A conformal image of the disc, of degree 6

The region is the image of |z| < 1 under f = z + z²/2 + z³/3 + z⁴/8 + z⁵/20 + z⁶/24. Bound the lowest eigenvalue λ of the continuum −∇² with a hard wall.

Bounds are rounded outwards (lower ones down, upper ones up). Gaps and percentages come from the printed bounds.

Here f′ = 1 + z + z² + z³/2 + z⁴/4 + z⁵/4. As (1 − z)f′ = 1 − z³/2 − z⁴/4 − z⁶/4 has a positive real part, f is close-to-convex and so one-to-one (Kaplan). Pulled back to the disc, with z = r exp(iθ), the problem is −∇²ψ = λ|f′|²ψ. The area is π(1 + 1/2 + 1/3 + 1/16 + 1/80 + 1/96) ≤ 1.91875π, so with j = 2.4048255…, Faber–Krahn gives λ ≥ j²/1.91875 ≥ 3.014. The trial state 1 − r² gives λ ≤ 1/(1/6 + 1/24 + 1/60 + 1/480 + 1/3360 + 1/5376) ≤ 4.395. The torsion function solves −∇²w₁ = |f′|² term by term:

source | term of w₁ | ∫source×w₁/π
1 | (1 − r²)/4 | 429/2240
r² | (1 − r⁴)/16 | 0.06731
r⁴ | (1 − r⁶)/36 | 0.03477
r⁶/4 | (1 − r⁸)/256 | 0.00533
r⁸/16 | (1 − r¹⁰)/1600 | 0.00090
r¹⁰/16 | (1 − r¹²)/2304 | 0.00065
2r × cos θ | (r − r³)/4 × cos θ | 0.07016
2r³ × cos θ | (r − r⁵)/12 × cos θ | 0.03623
r⁵ × cos θ | (r − r⁷)/48 × cos θ | 0.01111
r⁷/4 × cos θ | (r − r⁹)/320 × cos θ | 0.00188
r⁹/8 × cos θ | (r − r¹¹)/960 × cos θ | 0.00068
2r² × cos 2θ | (r² − r⁴)/6 × cos 2θ | 67/3360
r⁴ × cos 2θ | (r² − r⁶)/32 × cos 2θ | 0.00608
r⁶/2 × cos 2θ | (r² − r⁸)/120 × cos 2θ | 0.00205
r⁸/4 × cos 2θ | (r² − r¹⁰)/384 × cos 2θ | 0.00074
r³ × cos 3θ | (r³ − r⁵)/16 × cos 3θ | 11/4480
r⁵/2 × cos 3θ | (r³ − r⁷)/80 × cos 3θ | 0.00083
r⁷/2 × cos 3θ | (r³ − r⁹)/144 × cos 3θ | 0.00060
r⁴/2 × cos 4θ | (r⁴ − r⁶)/40 × cos 4θ | 1/2800
r⁶/2 × cos 4θ | (r⁴ − r⁸)/96 × cos 4θ | 0.00026
r⁵/2 × cos 5θ | (r⁵ − r⁷)/48 × cos 5θ | 1/8064

The last column adds up to m₁ ≤ 0.45398. The disc with the same torsional rigidity πm₁ has a lower level (Kohler-Jobin), so λ ≥ j²/√(8m₁) ≥ 3.0346. Iterate −∇²wₙ₊₁ = |f′|²wₙ exactly, with mₙ = ∫|f′|²wₙ/π and m₀ = area/π. Then wₙ has the energy m₂ₙ₋₁/m₂ₙ, an upper bound, and the variance m₂ₙ₋₂/m₂ₙ − (m₂ₙ₋₁/m₂ₙ)². From below, Payne–Rayner's (∫ψ)² ≥ (4π/λ)∫ψ² gives λ²ⁿ⁺¹ ≥ 4/m₂ₙ, and Temple can use λ₂ ≥ 6.02, twice Faber–Krahn's bound (Krahn–Szegő).

n | m₂ₙ₋₁ | m₂ₙ | variance | Payne–Rayner | Temple | upper | Temple's gap/upper | time so far
1 | 0.45397083 | 0.14374882 | 3.37444 | 3.0302 | 1.978 | 3.158084 | 37% | 3 ms
2 | 0.046964786 | 0.015421811 | 0.047 | 3.0393 | 3.029 | 3.0454 | 0.54% | 20 ms
3 | 0.0050686663 | 0.0016661960 | 0.0016 | 3.0402 | 3.04152 | 3.04206 | 0.018% | 70 ms

The best mixtures of the first two, three and four iterates put λ in [3.0349, 3.0425], [3.041918, 3.041938] and [3.041936, 3.041937]. Against the last upper bound, Faber–Krahn is 0.92% too low, and Kohler-Jobin 0.24%.